Choosing moments to bound the energy of 2,3-naphthoquinodimethane in the Hubbard model

The molecule is C₁₂H₁₀, with the SMILES C=C1C=C2C=CC=CC2=CC1=C. Its 12 carbons, numbered in that order, have one π orbital each, and the 13 bonds are 1–2–…–12, 2–11 and 4–9. The Hamiltonian is H = −t Σ hᵢⱼ + U Σ nᵢ↑nᵢ↓, where hᵢⱼ = Σσ (c†ᵢσ cⱼσ + h.c.) hops along a bond. Here t = 1 and U = 6, so energies are in units of t.

E₀ is the lowest energy of this finite lattice model with 12 π electrons. Which of 11 families of constraints raise a lower bound on it most cheaply?

Bounds are rounded outwards (lower ones down, upper ones up), and in the table of candidates, shares between 1.5% and 2% are rounded down. Unless stated otherwise, gaps and percentages come from the printed numbers.

The Hückel levels are ±2.370, ±1.843, ±1.370, ±1.169, ±0.843 and ±0.169, so 12 free electrons close a shell below a gap of 0.338, at a total of −15.53. With the interaction, the best determinant found, which breaks spin symmetry with |n↑ − n↓| up to 0.95, gives E₀ ≤ −4.174, and a Lanczos vector of spin 0 over 853,776 determinants gives E₀ ≤ −5.301. Their difference, 1.127, serves as the correlation energy.

A ground state makes the matrix ⟨A†B⟩ positive semidefinite for A, B in any list of operators, and has ⟨A†(Σnᵢ − 12)⟩ = 0, so the least ⟨H⟩ under these conditions is a lower bound. The first list has 1, cᵢσ, nᵢ, nᵢ↑nᵢ↓, cᵢ↑cᵢ↓, the spins Sᵢ and their adjoints. Averaging over spin rotations, particle–hole conjugation and the symmetry (1↔12, 2↔11, 3↔10, 4↔9, 5↔8, 6↔7) leaves 171 unknown moments, and the bound is −15.532, which up to rounding is no better than dropping the interaction. No state has the optimal moments found. They make atom 2 empty, single and double with probabilities p₀ = 0.000, p₁ = 1.000 and p₂ = 0.000, for which Cauchy–Schwarz limits √(⟨h₁₂⟩² + ⟨h₂₃⟩² + ⟨h₂,₁₁⟩²) to √(8p₁)(√p₀ + √p₂) = 0.00, yet they have √(1.504² + 1.030² + 0.752²) = 1.97.

At atom 2 the equations of motion are
  [c₂↑, H] = −c₁↑ − c₃↑ − c₁₁↑ + 6n₂↓c₂↑,
  [n₂↓c₂↑, H] = 6n₂↓c₂↑ − (n₂↓c₁↑ − S⁻₂c₁↓ + c†₁↓c₂↑c₂↓) − (n₂↓c₃↑ − S⁻₂c₃↓ + c†₃↓c₂↑c₂↓) − (n₂↓c₁₁↑ − S⁻₂c₁₁↓ + c†₁₁↓c₂↑c₂↓).
They suggest some of these 11 candidates, each taken together with adjoints, spin-rotated images and i ↔ j:
- Hubbard operators: nᵢ↓cᵢ↑ on the 12 atoms
- bond hops: c†ᵢσ cⱼσ′ on the 13 bonds
- spin-dressed electrons: Sᶻᵢcⱼ↑ + S⁻ᵢcⱼ↓ on the 13 bonds
- charge-dressed electrons: nᵢcⱼ↑ on the 13 bonds
- pair-dressed holes: c†ⱼ↓cᵢ↑cᵢ↓ on the 13 bonds
- spin-3/2 operators: S⁺ᵢcⱼ↓ on the 13 bonds
- spin twists: Sᵢ×Sⱼ on the 13 bonds
- distant hops: c†ᵢσ cₖσ′ on the 18 pairs i, k two bonds apart
- distant pairs: cᵢσ cₖσ′ on the 18 pairs i, k two bonds apart
- two-site density matrices: ρ ⪰ 0 on the 13 bonds
- three-site density matrices: ρ ⪰ 0 on the 18 connected triples

Each round tries every candidate left. The table gives the share of the remaining gap that it closes, and in brackets the moments that it adds. Of those that close at least 2% and a third of the round's largest share, the best per added moment is kept. A row ends when its family is kept. We stop after six rounds. Figures for sets whose bounds aren't printed use unrounded values.

candidate | round 1 | round 2 | round 3 | round 4 | round 5 | round 6
Hubbard operators | 86% (51) | 78% (43)
bond hops | 82% (228) | 72% (228) | 3% (228) | 15% (219) | 5% (282) | 2% (282)
spin-dressed electrons | 0% (147) | 40% (139) | 53% (204)
charge-dressed electrons | 70% (147) | 53% (139) | 20% (204) | 2% (324) | 4% (324) | 3% (324)
pair-dressed holes | 53% (130) | 25% (130) | 7% (195) | 1.6% (333) | 3% (333) | 2% (333)
spin-3/2 operators | 0% (100) | 15% (92) | 0% (92) | 30% (65) | 4% (65)
spin twists | 0% (43) | 27% (43) | 0.3% (43) | 27% (43)
distant hops | 0% (472) | 15% (472) | 0% (454) | 29% (422) | 5% (422) | 1.7% (422)
distant pairs | 0% (270) | 10% (270) | 0% (252) | 27% (252) | 1% (252) | 0.2% (252)
two-site density matrices | 38% (8)
three-site density matrices | 79% (332) | 66% (324) | 22% (306) | 36% (261) | 12% (252) | 8% (252)

round | added | moments | largest block | seconds for the kept set | E₀ ≥ | gap/correlation energy
1 | two-site density matrices | 179 | 7 | 0.2 | −11.620 | 561%
2 | Hubbard operators | 222 | 12 | 0.3 | −6.691 | 123%
3 | spin-dressed electrons | 426 | 25 | 0.5 | −5.959 | 58%
4 | spin twists | 469 | 25 | 0.4 | −5.781 | 43%
5 | spin-3/2 operators | 534 | 25 | 0.6 | −5.761 | 41%
6 | three-site density matrices | 786 | 25 | 1.4 | −5.724 | 38%

The spin-dressed electrons work together with the two-site density matrices: they raise the bound by under 0.001 in round 1, but by 2.559 in round 2. Once the Hubbard operators are in, the gain from bond hops falls from 4.533 to 0.037. Leaving one family out of the final set multiplies its gap by 1.00 (two-site density matrices), 2.9 (Hubbard operators), 2.4 (spin-dressed electrons), 1.00 (spin twists), 1.00 (spin-3/2 operators) and 1.09 (three-site density matrices).

Here are some uncertified moments of the optima found, beside the symmetry-averaged trial state's. Some spin correlations are left out.

moment | round 1 | round 2 | round 6 | trial state
⟨n₁↑n₁↓⟩ | 0.044 | 0.031 | 0.035 | 0.036
⟨n₂↑n₂↓⟩ | 0.044 | 0.079 | 0.078 | 0.076
⟨n₃↑n₃↓⟩ | 0.044 | 0.054 | 0.061 | 0.057
⟨n₄↑n₄↓⟩ | 0.044 | 0.077 | 0.081 | 0.078
⟨n₅↑n₅↓⟩ | 0.059 | 0.058 | 0.063 | 0.061
⟨h₁₂⟩ | 1.129 | 0.912 | 0.833 | 0.886
⟨h₂₃⟩ | 1.129 | 0.828 | 0.774 | 0.665
⟨h₂,₁₁⟩ | 1.129 | 0.725 | 0.617 | 0.561
⟨h₃₄⟩ | 1.129 | 0.838 | 0.832 | 0.795
⟨h₄₅⟩ | 1.115 | 0.828 | 0.758 | 0.667
⟨S₁·S₂⟩ | – | – | −0.418 | −0.471
⟨S₂·S₃⟩ | – | – | −0.319 | −0.272
⟨S₂·S₁₁⟩ | – | – | −0.191 | −0.188
⟨S₃·S₄⟩ | – | – | −0.360 | −0.372

The mean occupations per one-electron orbital, each rounded on its own, are:

level | round 1 | round 2 | round 6 | trial state
−2.370 | 1.986 | 1.845 | 1.754 | 1.738
−1.843 | 1.942 | 1.776 | 1.701 | 1.671
−1.370 | 1.983 | 1.674 | 1.651 | 1.598
−1.169 | 1.992 | 1.615 | 1.598 | 1.548
−0.843 | 1.975 | 1.490 | 1.529 | 1.472
−0.169 | 1.962 | 1.112 | 1.220 | 1.177
0.169 | 0.038 | 0.888 | 0.781 | 0.823
0.843 | 0.025 | 0.510 | 0.471 | 0.528
1.169 | 0.008 | 0.385 | 0.402 | 0.451
1.370 | 0.017 | 0.326 | 0.348 | 0.402
1.843 | 0.058 | 0.224 | 0.299 | 0.329
2.370 | 0.014 | 0.155 | 0.246 | 0.262

With the multipliers checked in interval arithmetic, the families kept give −5.724 ≤ E₀ ≤ −5.301. For other values of U, here is the bracket with the first list and Hubbard operators, and the share of it that one more family closes.

U | 1 | 2 | 4 | 8 | 16
E₀ ≤ | −12.784 | −10.518 | −7.250 | −4.124 | −2.145
E₀ ≥ | −13.028 | −11.142 | −8.454 | −5.480 | −3.082
bond hops | 0% | 0% | 0.2% | 1% | 0.4%
spin-dressed electrons | 49% | 53% | 53% | 54% | 57%
charge-dressed electrons | 15% | 16% | 19% | 19% | 16%
pair-dressed holes | 9% | 8% | 6% | 5% | 2%
spin-3/2 operators | 0% | 0% | 0% | 0% | 0%
spin twists | 0% | 0% | 0% | 0% | 0%
distant hops | 0% | 0% | 0% | 0% | 0%
distant pairs | 0% | 0% | 0% | 0% | 0%
two-site density matrices | 0% | 0% | 0% | 0% | 0%
three-site density matrices | 5% | 10% | 16% | 27% | 36%